First stop band for sound in a laminate of four layers

Longitudinal waves cross an infinite laminate of period 1, obeying −(p u′)′ = λ w u with λ = (2πν)². Its layers have thicknesses d = 0.1, 0.6, 0.1 and 0.2, moduli p = 4, 5, 2 and 4, and densities w = 5, 8, 12 and 8. Bound the frequencies ν₁ and ν₂ at the edges of the first gap.

Bounds are rounded outwards (lower ones down, upper ones up). Percentages come from the printed numbers, and those after “at least” are rounded down.

The edges are the two lowest antiperiodic eigenvalues λⱼ = 1/xⱼ, and by Hadamard's theorem the period's transfer matrix has (2 + tr T)/4 = Π(1 − λxⱼ). A layer with r = d/p, m = wd and φ² = λrm multiplies (u, pu′) by [[cos φ, r sin φ/φ], [−λm sin φ/φ, cos φ]]. The running product T is a power series with exact rational coefficients, shown here cut short and rounded:

through layer | r | m | T₁₁ | T₁₂ | T₂₁ | T₂₂
1 | 0.025 | 0.5 | 1 − 0.00625λ + 6.5104×10⁻⁶λ² | 0.025 − 5.2083×10⁻⁵λ | −0.5λ + 0.0010417λ² | 1 − 0.00625λ + 6.5104×10⁻⁶λ²
2 | 0.12 | 4.8 | 1 − 0.35425λ + 0.021516λ² | 0.145 − 0.019522λ | −5.3λ + 0.63584λ² | 1 − 0.41425λ + 0.027401λ²
3 | 0.05 | 1.2 | 1 − 0.64925λ + 0.066735λ² | 0.195 − 0.045085λ | −6.5λ + 1.2319λ² | 1 − 0.61825λ + 0.065145λ²
4 | 0.05 | 1.6 | 1 − 1.0143λ + 0.15890λ² | 0.245 − 0.084464λ | −8.1λ + 2.5521λ² | 1 − 0.97025λ + 0.16644λ²

The full, unrounded product has
(2 + tr T)/4 ≈ 1 − 0.496125 λ + 0.08133467 λ² − 0.005325051 λ³ + 0.0001864838 λ⁴ − 4.059693×10⁻⁶ λ⁵ + …

The xⱼ are the Green's operator's eigenvalues, all positive, and Newton's identities give its traces sₙ = Σ xⱼⁿ:
s₁ = Σr Σm/4 = 0.245×8.1/4 = 0.496125
s₂ ≈ 0.496125 s₁ − 0.08133467 × 2 ≈ 0.08347068
s₃ ≈ 0.496125 s₂ − 0.08133467 s₁ + 0.005325051 × 3 ≈ 0.01703488
s₄ ≈ 0.496125 s₃ − 0.08133467 s₂ + 0.005325051 s₁ − 0.0001864838 × 4 ≈ 0.003558325
s₅ ≈ 0.496125 s₄ − 0.08133467 s₃ + 0.005325051 s₂ − 0.0001864838 s₁ + 4.059693×10⁻⁶ × 5 ≈ 0.0007521125

Since x₁ ≤ s₁, ν₁ ≥ 0.225 (Lyapunov, Krein). The ratio sₙ/sₙ₋₁ bounds x₁ from below, being a weighted mean of the xⱼ. Likewise the roots of (s₃ − xs₂)(s₅ − xs₄) = (s₄ − xs₃)² are Ritz values, and bound x₁ and x₂ from below. From these s₂ to s₅, x² − 0.316856x + 0.0220349 ≈ 0, so x₁ ≥ 0.21378 and x₂ ≥ 0.103. Each leaves less of s₅ for the other: x₁⁵ + x₂⁵ ≤ s₅, with x₂ ≤ x₁, gives x₁ ≤ 0.23655 and x₂ ≤ 0.199. The exact traces confirm all four. Without rounding, in terms of ν = 1/(2π√x), and ending at other traces, against a true gap of about 0.04077 (uncertified, from the roots of 2 + tr T):

last trace | ν₁ | ν₂ | share of the gap proved
1 | ≥ 0.225 | ≥ 0.319 | none
2 | [0.296, 0.389] | ≥ 0.352 | none
3 | [0.313, 0.353] | ≥ 0.352 | none
4 | [0.322, 0.348] | [0.354, 1.074] | 14.7%
5 | [0.327, 0.345] | [0.357, 0.496] | 29.4%
6 | [0.3335, 0.3386] | [0.367, 0.391] | 69.7%
7 | [0.33560, 0.33622] | [0.3748, 0.3783] | 94.6%
8 | [0.335851, 0.335915] | [0.37640, 0.37686] | 99.3%
9 | [0.3358769, 0.3358835] | [0.376621, 0.376680] | 99.9%

Nine traces take 31 ms and forbid 0.3358835 < ν < 0.376621, a band 11% as wide as its central frequency. By their upper bounds, the two edges supply at least 45% and 35% of s₁, and 66% and 33% of s₃. The travel time is Σ√(rm) ≈ 0.1118 + 0.7589 + 0.2449 + 0.2828, so Bragg's condition gives ν ≈ 0.358, inside the gap.